NO¹⁴⁺ at a bond length of 0.3, lowest π state: bounding the mean inverse distance from the nucleus of charge 8 from both sides by a moment bootstrap

An electron moves around two fixed nuclei on the z axis: A, of charge 8, at z = −0.15, and B, of charge 7, at z = 0.15. Its distances are a from A and b from B. E is the lowest level with angular momentum 1 about the z axis. In atomic units, without the constant Coulomb energy between A and B,
  H = −∇²/2 + V, with V = −8/a − 7/b.
Take it as known from a trial state that E ≤ −23.5119. The trial state's other means are not bounds, however. The task is to bound the mean inverse distance from the nucleus of charge 8 in the exact state, without a basis set.

Use the prolate spheroidal coordinates λ = 10(a + b)/3 and μ = 10(a − b)/3, and let p = λ² − μ², so that λ ≥ 1, −1 ≤ μ ≤ 1 and V = 20μ/(3p) − 100λ/p. The lowest state is unique and has no nodes beyond those that its symmetry forces, so it is χ times a function of λ and μ, where χ = x + iy. As ∇²χ = 0, ∇²(χf) = χΔf, where Δf = ∇²f + 2∇χ·∇f/χ. Then
  |∇λ|² = 400(λ² − 1)/(9p), |∇μ|² = 400(1 − μ²)/(9p), ∇λ·∇μ = 0, Δλ = 1600λ/(9p), Δμ = −1600μ/(9p).
The quantity to bound is the mean of O = 20λ/(3p) − 20μ/(3p). In the trial state, which comes from a large variational calculation, this mean is about 2.81 (computed).

Let ψ be the lowest state, ⟨X⟩ the mean of X with weight |ψ|², and g = ∇ ln(ψ/χ). For any function f, ⟨f(H − E)⟩ = 0, which after integrating by parts reads
  ⟨f|g|²/2 + f(V − E) − Δf/4⟩ = 0.
For any vector field Y, integrating by parts gives
  ⟨Y·g + div Y/2⟩ = 0,
where div includes the weight |χ|², so that div(h∇v) = ∇h·∇v + hΔv. Here Y and ∇f must stay bounded near the charges, have no jumps, and grow at most like a power, so that no boundary term is left. The bootstrap keeps a few of these identities, forgets that they come from a wave function, and allows any probability distribution of the configuration and of g that satisfies them. The bound is the most extreme mean of any allowed distribution. An identity that this distribution already satisfies can't improve it alone. One that it violates may not either, if other distributions tie with it. To prove a bound, add the identities with multipliers, so that f and Y become sums. Completing the square in g gives
  ⟨f(V − E) − Δf/4 + div Y/2 − |Y|²/(2f)⟩ ≤ 0, provided that f ≥ 0.
As f ≥ 0, this stays true with E raised to −23.5119. Call the function in these brackets U. Then if O + U ≥ C everywhere, ⟨O⟩ ≥ C, and if O − U ≤ C everywhere, ⟨O⟩ ≤ C. “Proved” means that this was verified rigorously for all configurations by Bernstein subdivision. Proved bounds are rounded outwards. Limits are for ε → 0⁺, and a vanishing probability can still add to a mean that is large there. The distributions are rounded, so they meet even the kept identities only to within about 3% of their terms.

Each round scans a list of 26 simple identities for single additions, taking each f with its matching Y. It also looks for groups, by adding all the identities up to some degree and, if they gain, dropping the least useful in turn. It sets aside additions that gain too little, are numerically doubtful, or would bring more than 6 new identities or 14 in all. Of the rest it keeps the one with the largest estimate of ln(old gap/new gap)/(n + 1), even if another has a better bound. Here n is the number of identities added, and the gap is to the trial state's mean of O. Any other additions shown are picked afterwards, and only if their bounds are worse and don't nearly tie. The tests on the distributions also come afterwards, and play no part in the choice.

First the lower bound. Start with (1) and (2):
  (1) f = 1: ⟨|g|²⟩/2 + 20⟨μ/p⟩/3 − 100⟨λ/p⟩ − E = 0.
  (2) Y = ∇λ: ⟨∇λ·g⟩ + 800⟨λ/p⟩/9 = 0.
These alone give nothing beyond the range of O itself (computed).

Round 1. Some of the candidate identities:
  (3) f = λ: ⟨λ|g|²⟩/2 − 400⟨λ/p⟩/9 − 100⟨λ²/p⟩ + 20⟨λμ/p⟩/3 − E⟨λ⟩ = 0.
  (4) Y = λ∇λ: ⟨λ∇λ·g⟩ + 1000⟨λ²/p⟩/9 − 200⟨1/p⟩/9 = 0.
  (5) f = μ: ⟨μ|g|²⟩/2 + 400⟨μ/p⟩/9 − 100⟨λμ/p⟩ + 20⟨μ²/p⟩/3 − E⟨μ⟩ = 0.
  (6) Y = μ∇λ: ⟨μ∇λ·g⟩ + 800⟨λμ/p⟩/9 = 0.
  (7) Y = μ∇μ: ⟨μ∇μ·g⟩ + 200⟨1/p⟩/9 − 1000⟨μ²/p⟩/9 = 0.
  (8) Y = ∇μ: ⟨∇μ·g⟩ − 800⟨μ/p⟩/9 = 0.
Adding identities to those kept so far would give (computed):
  (3) and (4): ⟨O⟩ ≥ 1.52
  (5) and (6): ⟨O⟩ ≥ 2.02
  (7): ⟨O⟩ ≥ 2.39
  (8): ⟨O⟩ ≥ 2.23
Keep (7). With f = 0.98 and Y = 0.9∇λ − 0.19μ∇μ, ⟨O⟩ ≥ 2.38 is proved.
The allowed distribution with the smallest ⟨O⟩ is about this one (computed), which no wave function has:
  probability 0.81 at λ = 2.56, μ = 0.46 (0.32 from B), with g = −0.918∇λ + 0.089∇μ
  probability 0.19 at λ = 2.56, μ = −0.47 (0.31 from A), with g = −0.918∇λ − 0.091∇μ

Round 2. Some of the candidate identities, tested on this distribution with E = −23.5119:
  (5) as above.
    Here the left side is 4.6 + 2.0 − 11.4 + 0.2 + 6.7 ≈ 2.1.
  (3) as above.
    Here the left side is 42 − 18 − 103 + 0.8 + 60 ≈ −18.
  (4) as above.
    Here the left side is −91 + 115 − 4 ≈ 20.
  (6) as above.
    Here the left side is −10.1 + 10.2 ≈ 0.1.
Adding identities to those kept so far would give (computed):
  (6): no gain (meaning under about 1% of what is left to gain)
  (5) and (6): ⟨O⟩ ≥ 2.49
  (3), (4), (5) and (6): ⟨O⟩ ≥ 2.65
Keep (3), (4), (5) and (6). Leaving one of them out would give, for example (computed):
  (3), (4) and (5) alone: ⟨O⟩ ≥ 2.56
  (3), (5) and (6) alone: ⟨O⟩ ≥ 2.49
With f = 0.305 + 0.078λ + 0.083μ and Y = (0.27 + 0.08λ + 0.08μ)∇λ − 0.09μ∇μ, ⟨O⟩ ≥ 2.643 is proved.

Round 3. Some of the candidate identities:
  (9) Y = λμ∇μ: ⟨λμ∇μ·g⟩ + 200⟨λ/p⟩/9 − 1000⟨λμ²/p⟩/9 = 0.
  (10) Y = λ∇μ: ⟨λ∇μ·g⟩ − 800⟨λμ/p⟩/9 = 0.
Adding identities to those kept so far would give (computed):
  (8): ⟨O⟩ ≥ 2.662
  (9): ⟨O⟩ ≥ 2.733
  (10): ⟨O⟩ ≥ 2.668
Keep (9). With f = 0.186 + 0.1264λ + 0.0777μ and Y = (0.171 + 0.13λ + 0.08μ)∇λ + (−0.028μ − 0.025λμ)∇μ, ⟨O⟩ ≥ 2.731 is proved.
The allowed distribution with the smallest ⟨O⟩ is about this one (computed), which no wave function has:
  probability 0.538 at λ = 2.71, μ = −0.18 (0.38 from A), with g = −0.989∇λ − 0.033∇μ
  probability 0.27 at λ = 2.44, μ = −0.16 (0.34 from A), with g = −0.986∇λ − 0.03∇μ
  probability 0.16 at λ = 2.75, μ = 1 (on the axis, 0.26 from B), with g = −0.995∇λ + 0.16∇μ
  probability 0.032 at λ = 1, μ = −0.1 (between A and B, 0.14 from A), with g = −0.962∇λ − 0.017∇μ
  probability 0.27ε at λ = 1/ε + 1, μ = 1 (far away, on the axis, on the side of B), with g = −1.03∇λ + 0.2∇μ
  probability 0.02ε at λ = 1 + ε, μ = 1 (at B), with g = −0.977∇λ + 0.14∇μ

Round 4. Some of the candidate identities, tested on this distribution with E = −23.5119:
  (8) as above.
    Here the left side is −0.188 − 0.944 ≈ −1.132.
  (11) Y = μ³∇λ: ⟨μ³∇λ·g⟩ + 800⟨λμ³/p⟩/9 = 0.
    Here the left side is −6.92 + 6.70 ≈ −0.22.
  (12) f = λ²: ⟨λ²|g|²⟩/2 + 200⟨1/p⟩/9 − 1000⟨λ²/p⟩/9 − 100⟨λ³/p⟩ + 20⟨λ²μ/p⟩/3 − E⟨λ²⟩ = 0.
    Here the left side tends to +∞.
  (13) Y = λ²∇λ: ⟨λ²∇λ·g⟩ + 400⟨λ³/p⟩/3 − 400⟨λ/p⟩/9 = 0.
    Here the left side tends to −∞.
  (14) f = μ³: ⟨μ³|g|²⟩/2 − 200⟨μ/p⟩/3 + 200⟨μ³/p⟩ − 100⟨λμ³/p⟩ + 20⟨μ⁴/p⟩/3 − E⟨μ³⟩ = 0.
    Here the left side is 3.44 − 0.71 + 6.75 − 7.54 + 0.23 + 3.66 ≈ 5.83.
  (15) f = μ²: ⟨μ²|g|²⟩/2 − 200⟨1/p⟩/9 + 1000⟨μ²/p⟩/9 − 100⟨λμ²/p⟩ + 20⟨μ³/p⟩/3 − E⟨μ²⟩ = 0.
    Here the left side is 3.97 − 4.13 + 4.25 − 8.67 + 0.22 + 4.34 ≈ −0.02.
  (16) Y = μ²∇λ: ⟨μ²∇λ·g⟩ + 800⟨λμ²/p⟩/9 = 0.
    Here the left side is −7.99 + 7.70 ≈ −0.29.
  (17) Y = λμ∇λ: ⟨λμ∇λ·g⟩ + 1000⟨λ²μ/p⟩/9 − 200⟨μ/p⟩/9 = 0.
    Here the left side is −17.9 + 5.6 − 0.2 ≈ −12.5.
Adding identities to those kept so far would give (computed):
  (8): ⟨O⟩ ≥ 2.750
  (12) and (13): ⟨O⟩ ≥ 2.750
  (11) and (14): ⟨O⟩ ≥ 2.793
  (15) and (16): ⟨O⟩ ≥ 2.748
  (17): no gain
Keep (11) and (14). Leaving one of them out would give, for example (computed):
  (11) alone: no gain
  (14) alone: ⟨O⟩ ≥ 2.756
With f = 0.1606 + 0.11667λ + 0.0937μ + 0.0113μ³ and Y = (0.1405 + 0.12λ + 0.0962μ + 0.0114μ³)∇λ + (−0.00344μ − 0.025λμ)∇μ, ⟨O⟩ ≥ 2.7923 is proved.

Now the upper bound. Start with (1) and (2).
With f = 0.208 and Y = 0.4∇λ, ⟨O⟩ ≤ 12.3 is proved.

Round 1. Adding identities to those kept so far would give (computed):
  (8): ⟨O⟩ ≤ 5.3
  (5) and (6): ⟨O⟩ ≤ 7.0
  (7) and (8): ⟨O⟩ ≤ 3.2
  (3) and (4): ⟨O⟩ ≤ 9.4
  (7): ⟨O⟩ ≤ 4.1
  (10): ⟨O⟩ ≤ 7.3
Keep (7) and (8). With f = 0.45 and Y = 0.5∇λ + (0.12 − 0.13μ)∇μ, ⟨O⟩ ≤ 3.27 is proved.

Round 2. Some of the candidate identities:
  (18) f = λμ: ⟨λμ|g|²⟩/2 + 20⟨λμ²/p⟩/3 − 100⟨λ²μ/p⟩ − E⟨λμ⟩ = 0.
Adding identities to those kept so far would give (computed):
  (17) and (18): no gain
  (10): no gain
  (3) and (12): ⟨O⟩ ≤ 2.98
  (5) and (6): ⟨O⟩ ≤ 3.18
Keep (3) and (12). Leaving one of them out would give, for example (computed):
  (12) alone: no gain
  (3) alone: no gain
With f = 1.16 − 0.056λ + 0.006λ² and Y = 1.07∇λ + (0.17 − 0.26μ)∇μ, ⟨O⟩ ≤ 2.989 is proved.
The allowed distribution with the largest ⟨O⟩ is left out, because once rounded it would make an addition that gains look useless.

Round 3. Adding identities to those kept so far would give (computed):
  (4): ⟨O⟩ ≤ 2.972
  (6): no gain
  (4), (5) and (6): ⟨O⟩ ≤ 2.916
  (16): ⟨O⟩ ≤ 2.978
Keep (4), (5) and (6). Leaving one of them out would give, for example (computed):
  (5) and (6) alone: ⟨O⟩ ≤ 2.934
  (4) and (5) alone: ⟨O⟩ ≤ 2.971
With f = 0.9235 − 0.099λ − 0.058μ + 0.004λ² and Y = (0.847 − 0.06λ − 0.06μ)∇λ + (0.111 − 0.19μ)∇μ, ⟨O⟩ ≤ 2.919 is proved.

Round 4. Some of the candidate identities:
  (19) Y = λ²∇μ: ⟨λ²∇μ·g⟩ − 800⟨λ²μ/p⟩/9 = 0.
Adding identities to those kept so far would give (computed):
  (17) and (18): ⟨O⟩ ≤ 2.915
  (16): ⟨O⟩ ≤ 2.894
  (19): ⟨O⟩ ≤ 2.912
  (9): ⟨O⟩ ≤ 2.892
  (15) and (16): ⟨O⟩ ≤ 2.894
Keep (9). With f = 0.9202 − 0.11λ − 0.0684μ + 0.005λ² and Y = (0.833 − 0.065λ − 0.07μ)∇λ + (0.104 − 0.22μ + 0.018λμ)∇μ, ⟨O⟩ ≤ 2.896 is proved.

Together, 2.7923 ≤ ⟨O⟩ ≤ 2.896.